Ranking 4 shapes of H₆⁵⁺

Shape I: Sites 1–6 are fixed at (0,0,1), (0,1,0), (0,2,1), (1,0,0), (1,1,1) and (2,2,1), in units of 1.4/√2.
Shape II: Sites 1–6 are fixed at (0,1,1), (1,1,0), (2,0,0), (2,2,0), (3,1,0) and (4,1,1), in units of 1.4/√2.
Shape III: Sites 1–6 are fixed at (0,1,0), (1,1,1), (1,3,1), (2,0,1), (2,2,1) and (3,2,2), in units of 1.4/√2.
Shape IV: Sites 1–6 are fixed at (0,2,1), (1,0,0), (1,1,1), (1,3,1), (2,2,1) and (3,2,2), in units of 1.4/√2.
Each site holds a proton. An electron in ℝ³ has H = −½Δ − Σ Zᵢ/rᵢ in atomic units, Zᵢ being the 6 charges and rᵢ its distances to them. How do I, II, III and IV rank by the ground energy E, and by E + U with the nuclear repulsion U?

Bounds are rounded outwards (lower ones down, upper ones up). Differences and the percentage come from the printed bounds.

First, each one's point group, its repulsion, and the upper bound from an atomic orbital exp(−Zᵢrᵢ) on the best site:
I (C₁): U = 9/1.4 + 2/√3.92 + 3/√5.88 + 1/2.8 is in [9.033045, 9.033046]. Site 5 feels the potential 5/1.4 ≈ 3.57, and gives E ≤ −3.55.
II (C₂v): U = 6/1.4 + 2/√3.92 + 4/√5.88 + 2/√9.8 + 1/√15.68 is in [7.836853, 7.836854]. Site 2 feels the potential 3/1.4 + 1/1.98 + 1/3.13 ≈ 2.97, and gives E ≤ −3.12.
III (Ci): U = 5/1.4 + 2/√3.92 + 6/√5.88 + 1/√9.8 + 1/√13.72 is in [7.645352, 7.645353]. Site 2 feels the potential 3/1.4 + 1/1.98 + 1/2.42 ≈ 3.06, and gives E ≤ −3.20.
IV (C₂): U = 6/1.4 + 2/√3.92 + 4/√5.88 + 2/√9.8 + 1/√11.76 is in [7.875921, 7.875922]. Site 3 feels the potential 3/1.4 + 1/1.98 + 1/2.42 ≈ 3.06, and gives E ≤ −3.20.

By Lieb's monotonicity theorem, E can't fall if none of the 15 distances shrinks.
E(I) ≤ E(III): going from one to the other stretches R₁₃ from 1.98 to 2.42, R₁₄ from 1.4 to 2.42, R₁₅ from 1.4 to 2.42, R₁₆ from 2.8 to 3.70, R₂₃ from 1.4 to 1.98, R₃₄ from 2.42 to 3.13 and 2 more.
E(I) ≤ E(IV): sending I's sites 1–6 to IV's 1, 3, 2, 4, 5, 6 stretches R₁₃ from 1.98 to 2.42, R₁₅ from 1.4 to 1.98, R₁₆ from 2.8 to 3.13, R₂₄ from 1.4 to 1.98, R₃₄ from 2.42 to 3.13, R₃₅ from 1.4 to 2.42 and 1 more.

Write E = −k²/2. Relative to −½Δ + k²/2, each k/rᵢ has the eigenvalue 1/n on the nth shell of Sturmians (hydrogen orbitals with exponent k) about its site. Raising these to 1/(N+1) past shell N can only strengthen the attraction, and dropping them only weaken it, so finite matrices enclose E (Birman–Schwinger). The table has these enclosures, and how many of the 6 pairs they order.
N | I | II | III | IV | by E | by E+U | time
2 | [−4.51, −2.99] | [−4.23, −2.52] | [−4.17, −2.43] | [−4.23, −2.53] | 0 | 0 | 0.1 s
4 | [−4.18, −4.05] | [−3.73, −3.48] | [−3.67, −3.48] | [−3.75, −3.54] | 3 | 3 | 0.2 s
6 | [−4.158, −4.135] | [−3.691, −3.652] | [−3.642, −3.610] | [−3.716, −3.683] | 5 | 5 | 0.4 s
8 | [−4.154, −4.143] | [−3.684, −3.668] | [−3.636, −3.622] | [−3.710, −3.696] | 6 | 5 | 2.0 s

N = 8 leaves open II/IV in E + U. The ground state is invariant under its point group, and the same shells give a floor ρ under the second invariant level. So an invariant Gaussian trial function with variance σ² has Temple's E ≥ ⟨H⟩ − σ²/(ρ − ⟨H⟩).
II: 246 functions (14 s) give E ≤ ⟨H⟩ ≤ −3.6784150 and σ² ≤ 6.55×10⁻⁵; with ρ = −2.42, E(II) ≥ −3.6784150 − 6.55×10⁻⁵/1.258415 ≥ −3.678468.
IV: 339 functions (15 s) give E ≤ ⟨H⟩ ≤ −3.7050604 and σ² ≤ 5.60×10⁻⁵; with ρ = −2.79, E(IV) ≥ −3.7050604 − 5.60×10⁻⁵/0.9150604 ≥ −3.705122.

With the best bounds above, the differences in E are IV − I in [0.437, 0.449], II − IV in [0.02659, 0.02671] and III − II in [0.042, 0.057]. So I < IV < II < III. The widest enclosure is 2.8% of the least difference between I and III, 0.507. The single orbitals wrongly put III below II. The differences in E + U are II − III in [0.135, 0.150], IV − II in [0.01236, 0.01248] and I − IV in [0.708, 0.720]. So III < II < IV < I.